Anticommutation bounds for Ising bonds with mixed axes on a strip of 5 edge-sharing triangles

With Pauli matrices X, Y, Z on 7 sites, H is the sum of
2XᵢXⱼ on i–j = 1–2, 3–5, 6–7
ZᵢZⱼ on i–j = 1–3, 2–3, 2–4, 3–4, 4–5, 4–6, 5–6, 5–7
Bound its lowest eigenvalue E₀.

Bounds, including those on the stars' eigenvalues, are rounded outwards (lower ones down, upper ones up). Percentages come from the printed bounds.

The 11 terms alone give E₀ ≥ −3×2 − 8×1 = −14. If strings P anticommute in pairs, (Σ cP)² = Σ c². Split H into such groups, and add up their minima:
  2X₁X₂ + Z₂Z₄ ≥ −√5
  2X₃X₅ + Z₃Z₄ ≥ −√5
  2X₆X₇ + Z₄Z₆ ≥ −√5
  the 5 terms left, one by one, ≥ −5
So E₀ ≥ −3×√5 − 5×1 ≥ −11.709.

Halving some terms between two groups does better:
  X₁X₂ + Z₁Z₃ ≥ −√2
  X₁X₂ + Z₂Z₄ ≥ −√2
  X₃X₅ + Z₂Z₃ ≥ −√2
  X₃X₅ + Z₅Z₇ ≥ −√2
  X₆X₇ + Z₄Z₆ ≥ −√2
  X₆X₇ + Z₅Z₆ ≥ −√2
  Z₃Z₄ ≥ −1
  Z₄Z₅ ≥ −1
So E₀ ≥ −6×√2 − 2×1 ≥ −10.486.

Or split H into stars, each with half of each of one site's bonds. Their lowest eigenvalues are at least −1.119 for {1,7}, −1.415 for {2,6}, −1.803 for {3,5} and −2 for {4}, so E₀ ≥ −10.674.

From above, take a stabilizer state with X₁X₂ = X₃X₅ = X₆X₇ = −1. The other 8 terms average 0, as each anticommutes with one of these (Z₁Z₃ with X₁X₂, Z₂Z₃ with X₁X₂, Z₂Z₄ with X₁X₂, Z₃Z₄ with X₃X₅, Z₄Z₅ with X₃X₅, Z₄Z₆ with X₆X₇, Z₅Z₆ with X₃X₅, Z₅Z₇ with X₃X₅). So E₀ ≤ −3×2 = −6.

Diagonalization certifies −7.40340 ≤ E₀ ≤ −7.40339. Relative to that upper bound, the groups are 42% off, the stars 44% and the stabilizer state 19%. A moment bound minimizes ⟨H⟩ requiring only ⟨O†O⟩ ≥ 0, for O in the span of 1 and:
  the 21 single Paulis (16 moments after symmetry): E₀ ≥ −11.001, 49% off
  the 11 terms, knowing only which anticommute (Lovász): E₀ ≥ −10.001, 35% off
  the terms, with their true products (27 moments): E₀ ≥ −7.811, 5.5% off
  + all strings on a site or bond (70 moments): E₀ ≥ −7.747, 4.6% off
  + products of touching terms (85 moments): E₀ ≥ −7.40340, <0.001% off
  + products of any two terms (119 moments, 0.1 s): E₀ ≥ −7.40340, <0.001% off

Uncertified means of each type of term:
term | Lovász | last relaxation | a ground state
XX | −0.600 | −0.858 | −0.858
ZZ | −0.800 | −0.282 | −0.282